Relaxation rate of a birth–death process with self-repressed production

A count n = 0, 1, 2, … rises by one at rate b(n) = 10/(n + 3) (self-repressed production) and falls by one at rate d(n) = 0.25n (decay). Bound the generator's gap Δ, with no cut-off on n.

Bounds are rounded outwards (lower ones down, upper ones up), and the constant B in Hardy's inequality is rounded up. Percentages come from the printed bounds.

For any observable f, the differences f(n+1) − f(n) decay under a tridiagonal matrix whose row n is −d(n), a(n) = b(n) + d(n+1), −b(n+1). Constants drop out, so its lowest level is Δ. A positive trial vector with successive ratios v(n) gives Chen's Barta-type bound Δ ≥ inf κ(n), κ = a(n) − d(n)/v(n−1) − b(n+1)v(n).
With v = 1, κ = (n² + 7n + 52)/[4(n + 3)(n + 4)], and runs 13/12, 0.75, 7/12, 41/84, 3/7, 7/18, …. Its infimum is the limit n → ∞, so Δ ≥ 1/4.
With v = 11/10, κ = (n³ + 18n² + 45n + 440)/[44(n + 3)(n + 4)], and runs 5/6, 63/110, 61/132, 191/462, 243/616, 155/396, 0.397, 9/22, …. Its least value is at n = 5, so Δ ≥ 155/396.

From π(n+1)/π(n) = b(n)/d(n+1), the equilibrium π runs 0.00067, 0.0089, 0.045, 0.119, 0.198, 0.226, 0.188, 0.120, 0.060, 0.024, 0.0081, 0.0023, …, with median 5. Hardy's inequality gives Δ ≥ 1/(4B), where B is the largest product of a tail's probability and the resistance Σ1/(πb) between it and the median. From the unrounded π, the largest on each side are 0.173 × 8.59 for n ≤ 3 and 0.215 × 8.31 for n ≥ 7. So Δ ≥ 1/(4 × 1.79) ≥ 0.139.

To force κ ≥ x, take p(n) = b(n+1)v(n) from the pivots p(n) = a(n) − x − b(n)d(n)/p(n−1):
n | b | d | a | p at x = 0.4, rounded down | at 0.41, up
0 | 10/3 | 0 | 43/12 | 3.183 | 3.174
1 | 2.5 | 0.25 | 3 | 2.403 | 2.394
2 | 2 | 0.5 | 2.75 | 1.933 | 1.923
3 | 5/3 | 0.75 | 8/3 | 1.62 | 1.607
4 | 10/7 | 1 | 75/28 | 1.396 | 1.38
5 | 1.25 | 1.25 | 2.75 | 1.23 | 1.208
6 | 10/9 | 1.5 | 103/36 | 1.106 | 1.072
7 | 1 | 1.75 | 3 | 1.017 | 0.9576
8 | 10/11 | 2 | 139/44 | 0.9713 | 0.8505
9 | 5/6 | 2.25 | 10/3 | 1.002 | 0.7188
10 | 10/13 | 2.5 | 183/52 | – | 0.4339
11 | 5/7 | 2.75 | 26/7 | – | −1.222
As p(9) ≥ (5/4)b(10), continue with v = 5/4. Then κ(10 + j) − 0.4 ≥ (j³ + 34j² + 321j + 824)/[20(j + 13)(j + 14)] ≥ 0, so Δ ≥ 0.4. The pivot −1.222 shows that a finite block has a level at or below 0.41, so Δ ≤ 0.41.

The same two tests, with x optimized:
pivots kept | tail v | Δ ≥ | Δ ≤ | width over the best upper bound | seconds
2 | 11/10 | 0.391 | 2.45 | 506% | 0.07
5 | 11/10 | 0.391 | 0.906 | 127% | 0.06
7 | 11/10 | 0.4021 | 0.568 | 41% | 0.07
9 | 11/10 | 0.4048 | 0.445 | 9.9% | 0.07
11 | 11/10 | 0.40664 | 0.4121 | 1.3% | 0.07
14 | 21/20 | 0.406976 | 0.407052 | 0.019% | 0.08
16 | 21/20 | 0.406977 | 0.406980 | <0.001% | 0.08

So 0.406977 ≤ Δ ≤ 0.406980, a width of under 0.001% of the upper bound. Hardy reaches 34% of that bound, and v = 11/10 reaches 96%. The test function n has ⟨b⟩/Var n ≈ 1.29/3.12, about 1.02 times that bound (uncertified).